A dilute three-dimensional Bose gas with three repulsive steps

Spinless bosons fill space, with ħ = mass = 1 and a pair potential v(r) that is 25 up to r = 0.6, 16 up to r = 0.7, 1 up to r = 1 and 0 beyond. We bound the ground-state energy per particle, e, in the thermodynamic limit, at the densities n = 0.00005, n = 0.000001, n = 10⁻¹¹ and n = 2×10⁻¹⁷.

Bounds on e are rounded outwards (lower ones down, upper ones up), and the gaps between them come from the printed numbers. Each k² is rounded down.

Solve ∇²f = vf outwards, with sinh(κr)/r and cosh(κr)/r, κ = √v: κ = 5 gives f′/f = 3.358 at r = 0.6, κ = 4 gives f′/f = 3.002 at r = 0.7 and κ = 1 gives f′/f = 1.0613 at r = 1. Matching 1 − a/r gives the scattering length a = 1.0613/2.0613 = 0.5149. Energies marked * are in units of the dilute limit, 2πna. The mean field would give e* ≤ 5.237.

Dyson's lemma. If −∇²f + vf = k²f has f > 0 and f′ ≥ 0 up to R, then integrating along rays in the other particles' Voronoi cells gives H ≥ k²X/2, where X counts the particles with a neighbour within R. The others form a packing, so their share is at most √2/(nR³) (Hales), and e ≥ k²(1 − share)/2.

From above, take such an f with f′(b) just above 0, scaled to 1 from b on. Its product over pairs has e = (n/2)∫g(v − ½∇²ln f) (Jackson–Feenberg). The bracket is nonnegative, and as f ≤ 1 the pair distribution obeys g ≤ f²/(1 − h)², with h = n∫(1 − f²). So e ≤ e₂/(1 − h)², where e₂ = (n/2)∫(f′² + vf²).

Quantity | n = 0.00005 | n = 0.000001 | n = 10⁻¹¹ | n = 2×10⁻¹⁷
na³ | 6.83×10⁻⁶ | 1.37×10⁻⁷ | 1.37×10⁻¹² | 2.73×10⁻¹⁸
R | 38 | 140 | 7000 | 550000
k² | 0.0000288 | 5.66×10⁻⁷ | 4.5×10⁻¹² | 9.28×10⁻¹⁸
packed share | 0.515 | 0.5154 | 0.412 | 0.425
e* ≥ | 0.0431 | 0.0423 | 0.0408 | 0.0412
b | 15 | 50 | 2000 | 200000
h | 0.0148 | 0.00327 | 0.0000518 | 1.04×10⁻⁶
e₂* | 1.0427 | 1.0125 | 1.0003 | 1.0000
e* ≤ | 1.0743 | 1.0192 | 1.0005 | 1.0001

Cells (Lieb–Yngvason). In Neumann cells of side ℓ, keep a share η of the kinetic energy, with gap Δ = ηπ²/(2ℓ²), and turn the rest into UX, with U = (1 − η)k²/2. In the constant state |0⟩ of p particles, let q be the chance that a pair is within R, and q₀ ≤ 1 its value without walls. Then ⟨X⟩ ≥ x = p(q/q₀)(1 − (1 − q₀)^(p−1)), and counting pairs gives ⟨X²⟩/⟨X⟩ ≤ w = min(p, p(p − 1)q[2 + (p − 2)(4q₀ + (p − 3)q)]/x). Since X ≥ X|0⟩⟨0|X/⟨X⟩, the cell's energy Eₚ is at least the smaller root of E² − (Δ + Uw)E + ΔUx, and E₁ = 0. If Eₚ ≥ μp − c up to a p at which Eₚ ≥ μp, superadditivity extends that to all p, and e ≥ μ − c/(nℓ³). The tables show a few p, and their x, w and Eₚ* use unrounded inputs.

n = 0.00005: ℓ = 38, R = 14, k² = 0.000602 and η = 0.39 give Δ* = 8.24, U* = 1.14 and q = 0.1331. Take μ* = 0.3258.
p | 2 | 5 | 8
x | 0.2662 | 1.936 | 4.102
w | 2.000 | 5.000 | 8.000
Eₚ* | 0.2425 | 1.453 | 2.608
Eₚ* − μ*p | −0.4091 | −0.176 | 0.0016
The worst of all p ≤ 8 is p = 2, so e* ≥ 0.3258 − 0.4091/2.7436, which certifies 0.176.

n = 0.000001: ℓ = 160, R = 44, k² = 0.0000185 and η = 0.35 give Δ* = 20.9, U* = 1.86 and q = 0.06261. Take μ* = 0.4822.
p | 2 | 3 | 10 | 16
x | 0.1252 | 0.3593 | 4.022 | 8.569
w | 2.000 | 2.455 | 10.00 | 16.00
Eₚ* | 0.1991 | 0.5602 | 4.457 | 7.753
Eₚ* − μ*p | −0.7653 | −0.8864 | −0.365 | 0.0378
The worst of all p ≤ 16 is p = 3, so e* ≥ 0.4822 − 0.8864/4.096, which certifies 0.265.

n = 10⁻¹¹: ℓ = 12000, R = 1400, k² = 5.63×10⁻¹⁰ and η = 0.13 give Δ* = 138, U* = 7.57 and q = 0.005813. Take μ* = 1.125.
p | 2 | 8 | 17 | 32 | 46
x | 0.01163 | 0.3191 | 1.505 | 5.226 | 10.43
w | 2.000 | 2.381 | 3.804 | 8.667 | 16.35
Eₚ* | 0.07933 | 2.166 | 10.02 | 31.76 | 51.87
Eₚ* − μ*p | −2.17067 | −6.834 | −9.105 | −4.24 | 0.12
The worst of all p ≤ 46 is p = 17, so e* ≥ 1.125 − 9.105/17.28, which certifies 0.598.

n = 2×10⁻¹⁷: ℓ = 1.5×10⁶, R = 75000, k² = 3.66×10⁻¹⁵ and η = 0.044 give Δ* = 1490, U* = 27.0 and q = 0.0004946. Take μ* = 1.685.
p | 2 | 34 | 68 | 175 | 281
x | 0.0009893 | 0.5504 | 2.215 | 14.40 | 36.21
w | 2.000 | 2.579 | 4.334 | 17.87 | 44.01
Eₚ* | 0.02581 | 14.35 | 57.59 | 359.6 | 759.9
Eₚ* − μ*p | −3.34419 | −42.94 | −56.99 | 64.725 | 286.415
The worst of all p ≤ 281 is p = 68, so e* ≥ 1.685 − 56.99/67.5, which certifies 0.840.

Result | n = 0.00005 | n = 0.000001 | n = 10⁻¹¹ | n = 2×10⁻¹⁷
e* ≥, cells reoptimized for Temple's Ux(Δ − Uw)/(Δ − Ux) | 0.155 | 0.236 | 0.587 | 0.837
best gap/upper bound | 84% | 74% | 40% | 16%